Diffusion coefficient of a lattice gas whose particles have two internal states

Each site of an infinite chain is empty (0) or holds one particle, in state X or Y. Strings of adjacent sites change at these rates:
X0 ⇌ 0X: 4 both ways
XY ⇌ YX: 2 both ways
X ⇌ Y: 1/4 forward, 3/4 back
XX ⇌ YY: 1 forward, 9 back
In equilibrium the sites are independent, and 0, X, Y have probabilities 1/5, 3/5, 1/5. Particles are conserved, so there is no gap: if nothing else is conserved, hydrodynamics predicts that a wave of small wave number k relaxes at the rate Dk². Bound the Green–Kubo coefficient D.

Bounds are rounded outwards (lower ones down, upper ones up). Percentages come from the printed bounds, and the one after “at least” is rounded down.

The density is 4/5, and the particle number's variance per site is χ = 4/25. By the Varadhan–Spohn formula, Dχ is the infimum of ΣPc(d + δG)². The sum is over the forward moves, of probability P, rate c and particle displacement d, and δG is the change in any weighted count G of local patterns. G = 0 gives Dχ ≤ (3/25)(4) = 12/25, so D ≤ 3.

Upper bounds. Let N count a pattern, with * for any site. Scaling one count optimally removes b²/A, where b = ΣPc·d·δG and A = ΣPc·δG². For G = N(XY) − N(YX), the flux Pc splits by (d, δG), apart from (0, 0), as (0, −2): 6/625, (0, −1): 99/625, (0, 1): 51/625, (1, 0): 192/625, (1, 1): 96/625, (1, 2): 12/625. The distinct gains from a pattern of up to 3 sites that contains no 0, alone or less its mirror image:
G | b | A | D ≤
N(XY) | 12/125 | 609/1250 | 2.882
N(XXY) | 36/625 | 0.3475 | 2.941
N(XYY) | 12/625 | 0.3634 | 2.994
N(XY) − N(YX) | 24/125 | 318/625 | 2.548
N(XXY) − N(YXX) | 72/625 | 0.4035 | 2.795
N(XYY) − N(YYX) | 24/625 | 0.2100 | 2.957
Together, N(XY) − N(YX), N(XXY) − N(YXX) and N(XYY) − N(YYX) have A = [[15900,5040,5280], [5040,12609,2943], [5280,2943,6561]]/31250 and b = (24/125, 72/625, 24/625). The weights −A⁻¹b = (−0.391, −0.179, 0.212) remove b·A⁻¹b, and give D ≤ 2.453.

Lower bounds. Take other reversible rates a, of either sign, on the same moves, such that forward minus backward rates in a window equal h(window less its last site) − h(window less its first). Then ΣPa·δG = 0 for every G, and Cauchy–Schwarz gives Dχ ≥ (ΣPad)²/Σ(Pa²/c).
With each rule padded to 2 sites (an odd extra site goes on the right), take a = 27 for X0→0X, 24 for XY→YX, 1 for XX→YX, 3 for XY→YY, −1 for XX→YY, and otherwise 0. Then h = 27[X], where brackets test a pattern. So Dχ ≥ (81/25)²/(1251/20), and D ≥ 729/695.
With each rule padded to 3 sites (an odd extra site goes on the right), take a = 73 for X00→0X0, 73 for X0X→0XX, 73 for X0Y→0XY, 38 for XY0→YX0, 23 for XYX→YXX, 23 for XYY→YXY, 12 for 0XX→0YX, 11 for 0XY→0YY, −8 for XX0→XY0, −1 for XXX→XYX, −2 for XXY→XYY, 1 for YX0→YY0, −2 for YXX→YYX, −3 for YXY→YYY, −4 for XX0→YY0, 1 for XXX→YYX, 1 for XXY→YYY, and otherwise 0. Then h = 73[X*] − 12[XX] − 11[XY] + 36[YX] + 33[YY]. So Dχ ≥ (219/25)²/(279.7), and D ≥ 1.714.

Optimizing over all patterns, or all such rates, within a window:
sites | independent choices of a | D ≥ | D ≤ | seconds
2 | 2 | 1.057 | 2.548 | <0.01
3 | 6 | 1.724 | 2.441 | 0.01
4 | 19 | 2.180 | 2.413 | 0.2
5 | 55 | 2.305 | 2.406 | 1
6 | 168 | 2.361 | – | 1

So 2.361 ≤ D ≤ 2.406, a width of 1.9% of the upper bound. The uncorrelated estimate G = 0 is too high by at least 24%. With the same rates at other densities (a on 5 sites, G on 4):
density | bound from G = 0 | D ≥ | D ≤
4/13 | 3.000 | 2.711 | 2.752
4/7 | 3.000 | 2.493 | 2.565
12/13 | 3.000 | 2.196 | 2.333
36/37 | 3.000 | 2.149 | 2.300